At which order in the interaction does each density-matrix bound fail? SrS, (8e, 8o)

The bond length is set to 2.45 Å. H is the Coulomb Hamiltonian of 8 electrons in the 8 active orbitals of a ¹A₁ CASSCF/def2-SVP (core potential on Sr) solution, with 9 inner orbitals (5 a₁, 2 b₁, 2 b₂) kept full. The orbitals listed are the canonical Hartree–Fock orbitals of this H. This finite model is defined by its integrals in double precision, and its lower bounds say nothing about the continuum.

Orbitals (C2v labels; main atomic weights; outer means beyond the valence shells):
1 (a₁): S 3sσ
2 (a₁): σ; S 3p 82%, Sr 5s 10%
3 (b₁), 4 (b₂): S 3pπ
5 (a₁): partly outer σ
6 (b₁), 7 (b₂): outer π
8 (a₁): partly outer S sσ

The determinant Φ with occupations |22220000⟩ lies at −427.7548 hartree. E is H's lowest singlet eigenvalue, in millihartree (mEh) from there, and −E will be called the correlation energy. Now let F be Φ's Fock operator and H(λ) = F + λ(H − F), with integrals again in double precision. E(λ) is its lowest singlet eigenvalue minus ⟨Φ|H(λ)|Φ⟩. How do the lower bounds on E(λ)/λ² depend on λ?

Energy bounds are rounded outwards (lower ones down, upper ones up). The gaps and percentages that follow come from the printed numbers.

⟨H⟩ is linear in the one- and two-electron density matrices (the moments), so its minimum under conditions that every state obeys is a lower bound, here certified in interval arithmetic. The minimizing moments are called the optimum. With annihilators a, occupations n = a†a and their total N, ⟨B†B⟩ ≥ 0 for any linear combination B of monomials aa (D), a†a† (Q) or a†a (G). For aaa (T1) or a†aa (T2), the three-electron terms cancel in ⟨B†B + BB†⟩ ≥ 0. The moments are spin-invariant, and obey the sum rules ⟨X(N − 8)⟩ = ⟨XS_z⟩ = 0 for X = 1 or a†a.

The orbital energies are −739, −261, −255, −255, 336, 399, 399, 575 mEh. As λ → 0, E/λ² tends to the MP2 energy. In it, moving electrons i,j → a,b gives −c(x² + y² − xy)/Δ, with the repulsion integrals x = (i,a|j,b) and y = (i,b|j,a), the rise Δ in orbital energies, and c = 1, 2 or 4 orderings of the indices. The largest terms are:
2,3 → 5,6: (2,5|3,6) = −65 and (2,6|3,5) = −5, so −4×(65² + 5² − 65×5)/1251 = −12.5
2,4 → 5,7: (2,5|4,7) = −65 and (2,7|4,5) = −5, so −4×(65² + 5² − 65×5)/1251 = −12.5
3,4 → 6,7: (3,6|4,7) = 62 and (3,7|4,6) = 8, so −4×(62² + 8² − 62×8)/1308 = −10.4
2,2 → 5,5: (2,5|2,5) = 88, so −88²/1194 = −6.5
3,3 → 6,6: (3,6|3,6) = 79, so −79²/1308 = −4.8
4,4 → 7,7: (4,7|4,7) = 79, so −79²/1308 = −4.8
1,3 → 6,8: (1,6|3,8) = 13 and (1,8|3,6) = 52, so −4×(13² + 52² − 13×52)/1968 = −4.5
From unrounded integrals, all terms add up to −69.77 (uncertified).

Bounds on E/λ², from above by the numerically exact full-CI state Ψ, with each gap as a share of that correlation energy. Pauli caps each spin orbital at one electron, and – was not solved.
λ | weight of Φ | upper | D+Pauli | DQ | DG | DQG | DQG+T1 | DQG+T1+T2
1/32 | 0.99995 | −69.693 | −35428 (50734%) | −411 (490%) | −77.96 (12%) | −73.16 (5.0%) | −70.805 (1.6%) | –
1/16 | 0.99981 | −69.623 | −17978 (25722%) | −413 (493%) | −77.96 (12%) | −73.12 (5.0%) | −70.748 (1.6%) | –
1/8 | 0.9992 | −69.5030 | −9248 (13206%) | −418 (501%) | −78.01 (12%) | −73.07 (5.1%) | −70.664 (1.7%) | −69.5042 (0.0017%)
1/4 | 0.9969 | −69.3460 | −4879 (6936%) | −429 (519%) | −78.25 (13%) | −73.11 (5.4%) | −70.616 (1.8%) | −69.3527 (0.0097%)
1/2 | 0.9877 | −69.3577 | −2698 (3790%) | −454 (555%) | −79.40 (14%) | −73.71 (6.3%) | −70.988 (2.4%) | −69.3986 (0.059%)
1 | 0.948 | −70.837 | −1641 (2217%) | −522 (637%) | −84.92 (20%) | −77.52 (9.4%) | −73.79 (4.2%) | −71.113 (0.39%)
2 | 0.484 | −92.02 | −1209 (1214%) | −965 (949%) | −129.7 (41%) | −109.87 (19%) | −102.37 (11%) | −96.18 (4.5%)
−1/2 | 0.9864 | −72.1951 | −3805 (5170%) | −384 (432%) | −80.08 (11%) | −75.81 (5.0%) | −73.686 (2.1%) | −72.2468 (0.072%)
−1 | 0.931 | −78.294 | −2168 (2669%) | −386 (393%) | −88.33 (13%) | −84.10 (7.4%) | −81.97 (4.7%) | −78.750 (0.58%)
seconds at λ = 1 | – | – | 0.04 | 0.06 | 0.07 | 0.09 | 0.2 | 1.3

If a gap in E goes as λᵖ, then doubling λ multiplies the gap in E/λ² by 2ᵖ⁻².
conditions | λ | p
D+Pauli | 1/32 to 1/16 | 2 + log₂(17908.377/35358.307) = 1.0
DQ | 1/32 to 1/16 | 2 + log₂(343.377/341.307) = 2.0
DG | 1/32 to 1/16 | 2 + log₂(8.337/8.267) = 2.0
DQG | 1/32 to 1/16 | 2 + log₂(3.497/3.467) = 2.0
DQG+T1 | 1/32 to 1/16 | 2 + log₂(1.125/1.112) = 2.0
DQG+T1+T2 | 1/4 to 1/2 | 2 + log₂(0.0409/0.0067) = 4.6
To judge by these couplings: D+Pauli fails already at first order; DQ, DG, DQG and DQG+T1 get the second-order (MP2) term wrong; DQG+T1+T2 has an error that falls much faster than λ².

An eigenvalue is the least value of a condition's mean square over B with coefficients of norm 1. These are uncertified, like the moments below (– if above −10⁻⁵).
λ | 1/8 | 1/4 | 1/2 | 1 | 2 | −1/2 | −1
G at the DQ optimum | −0.045 | −0.17 | −0.56 | −1.7 | −3.0 | −0.42 | −1.1
T1 at the DQG optimum | −0.00005 | −0.00023 | −0.0010 | −0.0054 | −0.070 | −0.00067 | −0.0023
T2 at the DQG optimum | −0.00008 | −0.00033 | −0.0015 | −0.0079 | −0.094 | −0.00097 | −0.0035

At λ = 1/4, the DQ optimum violates G, for example on orbitals 2 [σ], 3 [S 3pπ], 5 [partly outer σ] and 6 [outer π]. Take B₁ = a†₆↑a₃↑, B₂ = a†₅↓a₂↓ and B₃ = a†₂↑a₅↑.
rounded mean of | Ψ | DQ
B₁†B₁ = n₃↑(1−n₆↑) = n₃↑ − n₃↑n₆↑ | 0.999 | 0.995
B₂†B₂ = n₂↓(1−n₅↓) = n₂↓ − n₂↓n₅↓ | 0.999 | 0.995
B₃†B₃ = (1−n₂↑)n₅↑ = n₅↑ − n₂↑n₅↑ | 0.001 | 0.005
B₁†B₂ = a†₃↑a₆↑a†₅↓a₂↓ = −a†₃↑a†₅↓a₆↑a₂↓ | −0.001 | 0.000
B₁†B₃ = a†₃↑a₆↑a†₂↑a₅↑ = a†₂↑a†₃↑a₆↑a₅↑ | 0.011 | 0.070
B₂†B₃ = a†₂↓a₅↓a†₂↑a₅↑ = a†₂↑a†₂↓a₅↓a₅↑ | −0.019 | −0.073
For B = B₁ − B₂ − 10B₃, the last column gives ⟨B†B⟩ = 0.995 + 0.995 + 100×0.005 − 2×0.000 − 20×0.070 − 20×0.073 = −0.370, against 1.500 in Ψ.

At λ = 1/4, the DQG optimum violates T1, for example on orbitals 3 [S 3pπ], 6 [outer π] and 8 [partly outer S sσ]. Take B₁ = a₈↓a₈↑a₆↑ and B₂ = a₆↑a₃↓a₃↑ (braces are anticommutators).
rounded mean of | Ψ | DQG
{B₁†, B₁} = n₆↑n₈↑n₈↓ + (1−n₆↑)(1−n₈↑)(1−n₈↓) = 1 − n₆↑ − n₈↑ − n₈↓ + n₆↑n₈↑ + n₆↑n₈↓ + n₈↑n₈↓ | 0.99869 | 0.99886
{B₂†, B₂} = n₃↑n₃↓n₆↑ + (1−n₃↑)(1−n₃↓)(1−n₆↑) | 0.00006 | 0.00001
{B₁†, B₂} = [n₆↑ + (1−n₆↑)]a†₈↑a†₈↓a₃↓a₃↑ = a†₈↑a†₈↓a₃↓a₃↑ | −0.00387 | −0.00880
In the last column the cross term's size exceeds the Cauchy–Schwarz limit √(0.99886×0.00001) = 0.00316. For B = B₁ + 72B₂, ⟨B†B + BB†⟩ = 0.99886 + 5184×0.00001 − 144×0.00880 = −0.21650, against 0.75245 in Ψ.

At λ = 1/4, the DQG optimum violates T2, for example on orbitals 3 [S 3pπ], 6 [outer π] and 8 [partly outer S sσ]. Take B₁ = a†₃↓a₈↑a₆↑ and B₂ = a†₈↓a₆↑a₃↑.
rounded mean of | Ψ | DQG
{B₁†, B₁} = (1−n₃↓)n₆↑n₈↑ + n₃↓(1−n₆↑)(1−n₈↑) = n₃↓ − n₃↓n₆↑ − n₃↓n₈↑ + n₆↑n₈↑ | 0.99830 | 0.99845
{B₂†, B₂} = n₃↑n₆↑(1−n₈↓) + (1−n₃↑)(1−n₆↑)n₈↓ | 0.00006 | 0.00002
{B₁†, B₂} = [n₆↑ + (1−n₆↑)]a†₈↑a†₈↓a₃↓a₃↑ = a†₈↑a†₈↓a₃↓a₃↑ | −0.00387 | −0.00880
In the last column the cross term's size exceeds the Cauchy–Schwarz limit √(0.99845×0.00002) = 0.00447. For B = B₁ + 74B₂, ⟨B†B + BB†⟩ = 0.99845 + 5476×0.00002 − 148×0.00880 = −0.19443, against 0.75410 in Ψ.

At λ = 2, the DQ optimum violates G, for example on orbitals 4 [S 3pπ] and 7 [outer π]. Take B₁ = a†₇↑a₄↓ and B₂ = a†₄↑a₇↓.
rounded mean of | Ψ | DQ
B₁†B₁ = n₄↓(1−n₇↑) = n₄↓ − n₄↓n₇↑ | 0.783 | −0.278
B₂†B₂ = (1−n₄↑)n₇↓ = n₇↓ − n₄↑n₇↓ | 0.137 | −0.278
B₁†B₂ = a†₄↓a₇↑a†₄↑a₇↓ = −a†₄↑a†₄↓a₇↓a₇↑ | 0.247 | 1.082
The last column's −0.278 for B₁ is already impossible, and the cross term makes it worse. For B = B₁ − B₂, ⟨B†B⟩ = −0.278 − 0.278 − 2×1.082 = −2.720, against 0.426 in Ψ.

At λ = −1, the DG optimum violates Q, for example on orbitals 1 [S 3sσ], 2 [σ] and 5 [partly outer σ]. Take B₁ = a†₅↑a†₅↓, B₂ = a†₂↑a†₂↓ and B₃ = a†₁↑a†₁↓.
rounded mean of | Ψ | DG
B₁†B₁ = (1−n₅↑)(1−n₅↓) = 1 − n₅↑ − n₅↓ + n₅↑n₅↓ | 0.9584 | 0.9546
B₂†B₂ = (1−n₂↑)(1−n₂↓) = 1 − n₂↑ − n₂↓ + n₂↑n₂↓ | 0.0078 | 0.0095
B₃†B₃ = (1−n₁↑)(1−n₁↓) = 1 − n₁↑ − n₁↓ + n₁↑n₁↓ | 0.0015 | 0.0026
B₁†B₂ = a₅↓a₅↑a†₂↑a†₂↓ = a†₂↑a†₂↓a₅↓a₅↑ | 0.0810 | 0.0963
B₁†B₃ = a₅↓a₅↑a†₁↑a†₁↓ = a†₁↑a†₁↓a₅↓a₅↑ | 0.0178 | 0.0440
B₂†B₃ = a₂↓a₂↑a†₁↑a†₁↓ = a†₁↑a†₁↓a₂↓a₂↑ | 0.0021 | 0.0018
For B = B₁ − 6B₂ − 5B₃, the last column gives ⟨B†B⟩ = 0.9546 + 36×0.0095 + 25×0.0026 − 12×0.0963 − 10×0.0440 + 60×0.0018 = −0.1260, against 0.2527 in Ψ.

The DQ gap is 32 times the DG gap with repulsion (λ = 1), and 31 times it with attraction (λ = −1).